Traces of powers of H for the cluster model in a field on a triangle with a tail

Each site has a spin ½ with Pauli matrices X, Y, Z, and a string is a product of these. From symmetries and four moments of the spectrum, bound the lowest eigenvalue E₀ of
  (a) H = −4X₁Z₂Z₃ − 2Z₁X₂Z₃ − 4Z₁Z₂X₃Z₄ − 3Z₃X₄ − 3Y₁ − 3Y₂ − Y₃ − 3Y₄
  (b) H = −2X₁Z₂Z₃ − 2Z₁X₂Z₃ − 2Z₁Z₂X₃Z₄ − 2Z₃X₄ − 2Y₁ − 2Y₂ − Y₃ − Y₄

Bounds are rounded outwards (lower ones down, upper ones up). Percentages come from the rounded numbers as printed.

(a) Let τ be the trace divided by 16, which picks out the constant term. Then τ(H) = 0 and τ(H²) = 16 + 4 + 16 + 9 + 9 + 9 + 1 + 9 = 73. The commuting pairs give
  2(−4X₁Z₂Z₃)(−2Z₁X₂Z₃) = 16Y₁Y₂
  2(−4X₁Z₂Z₃)(−4Z₁Z₂X₃Z₄) = 32Y₁Y₃Z₄
  2(−4X₁Z₂Z₃)(−3Z₃X₄) = 24X₁Z₂X₄
  2(−4X₁Z₂Z₃)(−3Y₄) = 24X₁Z₂Z₃Y₄
  2(−2Z₁X₂Z₃)(−4Z₁Z₂X₃Z₄) = 16Y₂Y₃Z₄
  2(−2Z₁X₂Z₃)(−3Z₃X₄) = 12Z₁X₂X₄
  2(−2Z₁X₂Z₃)(−3Y₄) = 12Z₁X₂Z₃Y₄
  2(−4Z₁Z₂X₃Z₄)(−3Z₃X₄) = 24Z₁Z₂Y₃Y₄
  2(−3Z₃X₄)(−3Y₁) = 18Y₁Z₃X₄
  2(−3Z₃X₄)(−3Y₂) = 18Y₂Z₃X₄
  2(−3Y₁)(−3Y₂) = 18Y₁Y₂
  2(−3Y₁)(−Y₃) = 6Y₁Y₃
  2(−3Y₁)(−3Y₄) = 18Y₁Y₄
  2(−3Y₂)(−Y₃) = 6Y₂Y₃
  2(−3Y₂)(−3Y₄) = 18Y₂Y₄
  2(−Y₃)(−3Y₄) = 6Y₃Y₄
so H² = 73 + 34Y₁Y₂ + 32Y₁Y₃Z₄ + 24X₁Z₂X₄ + 24X₁Z₂Z₃Y₄ + 16Y₂Y₃Z₄ + 12Z₁X₂X₄ + 12Z₁X₂Z₃Y₄ + 24Z₁Z₂Y₃Y₄ + 18Y₁Z₃X₄ + 18Y₂Z₃X₄ + 6Y₁Y₃ + 18Y₁Y₄ + 6Y₂Y₃ + 18Y₂Y₄ + 6Y₃Y₄. Pairing equal strings, τ(H³) = 0 and τ(H⁴) = 73² + 34² + 32² + 24² + 24² + 16² + 12² + 12² + 24² + 18² + 18² + 6² + 18² + 6² + 18² + 6² = 11185.

By Samuelson's inequality, a value taken by a fraction w of a list is within √(variance·(1/w − 1)) of its mean. With w = 1/16, E₀ ≥ −√(73·15) = −√1095 ≥ −33.0908.

The string Z₁Z₂Z₃Z₄ anticommutes with every term, so −E₀ is a level of equal multiplicity, and E₀² fills at least 1/8 of the spectrum of H². For H², the variance is τ(H⁴) − τ(H²)². Here the mean is 73 and the variance is 11185 − 5329 = 5856. So E₀² ≤ 73 + √(5856·7) = 73 + 4√2562, and E₀ ≥ −16.5972.

The best mixed state proportional to (H − b)² has as its energy the lower root of τ(H²)x² − τ(H³)x − τ(H²)². From 73x² − 5329 = 0, E₀ ≤ −√73 ≤ −8.5440. To do better, start from the state with Z₁X₂Z₃ = X₁Z₂Z₃ = Z₃X₄ = Z₁Z₂X₃Z₄ = 1. With c = cos θ and s = sin θ, U = exp(iθG/2) has U†PU = cP + i·sPG if P anticommutes with G. Apply U in turn for
  G = Z₁Z₂Z₃, c₁ = 15/17, s₁ = −8/17
  G = Z₃Z₄, c₂ = 12/13, s₂ = −5/13
Only products of the fixed strings have nonzero means in the starting state, so ⟨X₁Z₂Z₃⟩ = ⟨Z₁X₂Z₃⟩ = c₁ = 15/17, ⟨Z₁Z₂X₃Z₄⟩ = c₁c₂ = 180/221, ⟨Z₃X₄⟩ = c₂ = 12/13, ⟨Y₁⟩ = ⟨Y₂⟩ = −s₁ = 8/17, ⟨Y₃⟩ = 0, ⟨Y₄⟩ = −s₂ = 5/13. This gives ⟨H⟩ = −4·(15/17) − 2·(15/17) − 4·(180/221) − 3·(12/13) − 3·(8/17) − 3·(8/17) − 3·(5/13) = −3381/221 ≤ −15.2986.

Hence −16.5972 ≤ E₀ ≤ −15.2986, a gap of 8.5% of the trial energy's depth below the spectrum's mean (at 0). Numerically (uncertified) E₀ ≈ −15.4648, so the lower bound has 87% of the slack.

(b) Here τ(H²) = 4 + 4 + 4 + 4 + 4 + 4 + 1 + 1 = 26. The commuting pairs give
  2(−2X₁Z₂Z₃)(−2Z₁X₂Z₃) = 8Y₁Y₂
  2(−2X₁Z₂Z₃)(−2Z₁Z₂X₃Z₄) = 8Y₁Y₃Z₄
  2(−2X₁Z₂Z₃)(−2Z₃X₄) = 8X₁Z₂X₄
  2(−2X₁Z₂Z₃)(−Y₄) = 4X₁Z₂Z₃Y₄
  2(−2Z₁X₂Z₃)(−2Z₁Z₂X₃Z₄) = 8Y₂Y₃Z₄
  2(−2Z₁X₂Z₃)(−2Z₃X₄) = 8Z₁X₂X₄
  2(−2Z₁X₂Z₃)(−Y₄) = 4Z₁X₂Z₃Y₄
  2(−2Z₁Z₂X₃Z₄)(−2Z₃X₄) = 8Z₁Z₂Y₃Y₄
  2(−2Z₃X₄)(−2Y₁) = 8Y₁Z₃X₄
  2(−2Z₃X₄)(−2Y₂) = 8Y₂Z₃X₄
  2(−2Y₁)(−2Y₂) = 8Y₁Y₂
  2(−2Y₁)(−Y₃) = 4Y₁Y₃
  2(−2Y₁)(−Y₄) = 4Y₁Y₄
  2(−2Y₂)(−Y₃) = 4Y₂Y₃
  2(−2Y₂)(−Y₄) = 4Y₂Y₄
  2(−Y₃)(−Y₄) = 2Y₃Y₄
so H² = 26 + 16Y₁Y₂ + 8Y₁Y₃Z₄ + 8X₁Z₂X₄ + 4X₁Z₂Z₃Y₄ + 8Y₂Y₃Z₄ + 8Z₁X₂X₄ + 4Z₁X₂Z₃Y₄ + 8Z₁Z₂Y₃Y₄ + 8Y₁Z₃X₄ + 8Y₂Z₃X₄ + 4Y₁Y₃ + 4Y₁Y₄ + 4Y₂Y₃ + 4Y₂Y₄ + 2Y₃Y₄. Pairing equal strings, τ(H³) = 0 and τ(H⁴) = 26² + 16² + 8² + 8² + 4² + 8² + 8² + 4² + 8² + 8² + 8² + 4² + 4² + 4² + 4² + 2² = 1480.

With w = 1/16, E₀ ≥ −√(26·15) = −√390 ≥ −19.7485.

The string Z₁Z₂Z₃Z₄ anticommutes with every term, so E₀² fills at least 1/8 of the spectrum of H². Here the mean is 26 and the variance is 1480 − 676 = 804. So E₀² ≤ 26 + √(804·7) = 26 + 2√1407, and E₀ ≥ −10.0509.

From 26x² − 676 = 0, E₀ ≤ −√26 ≤ −5.0990. To do better, start from the state with Z₁X₂Z₃ = X₁Z₂Z₃ = Z₃X₄ = Z₁Z₂X₃Z₄ = 1. Apply U in turn for
  G = Z₁Z₂Z₃, c₁ = 4/5, s₁ = −3/5
  G = Z₃Z₄, c₂ = 24/25, s₂ = −7/25
Then ⟨X₁Z₂Z₃⟩ = ⟨Z₁X₂Z₃⟩ = c₁ = 4/5, ⟨Z₁Z₂X₃Z₄⟩ = c₁c₂ = 96/125, ⟨Z₃X₄⟩ = c₂ = 24/25, ⟨Y₁⟩ = ⟨Y₂⟩ = −s₁ = 3/5, ⟨Y₃⟩ = 0, ⟨Y₄⟩ = −s₂ = 7/25. This gives ⟨H⟩ = −2·(4/5) − 2·(4/5) − 2·(96/125) − 2·(24/25) − 2·(3/5) − 2·(3/5) − 7/25 = −9.336.

Hence −10.0509 ≤ E₀ ≤ −9.336, a gap of 7.7% of the trial energy's depth below the spectrum's mean (at 0). Numerically E₀ ≈ −9.4833, so the lower bound has 79% of the slack.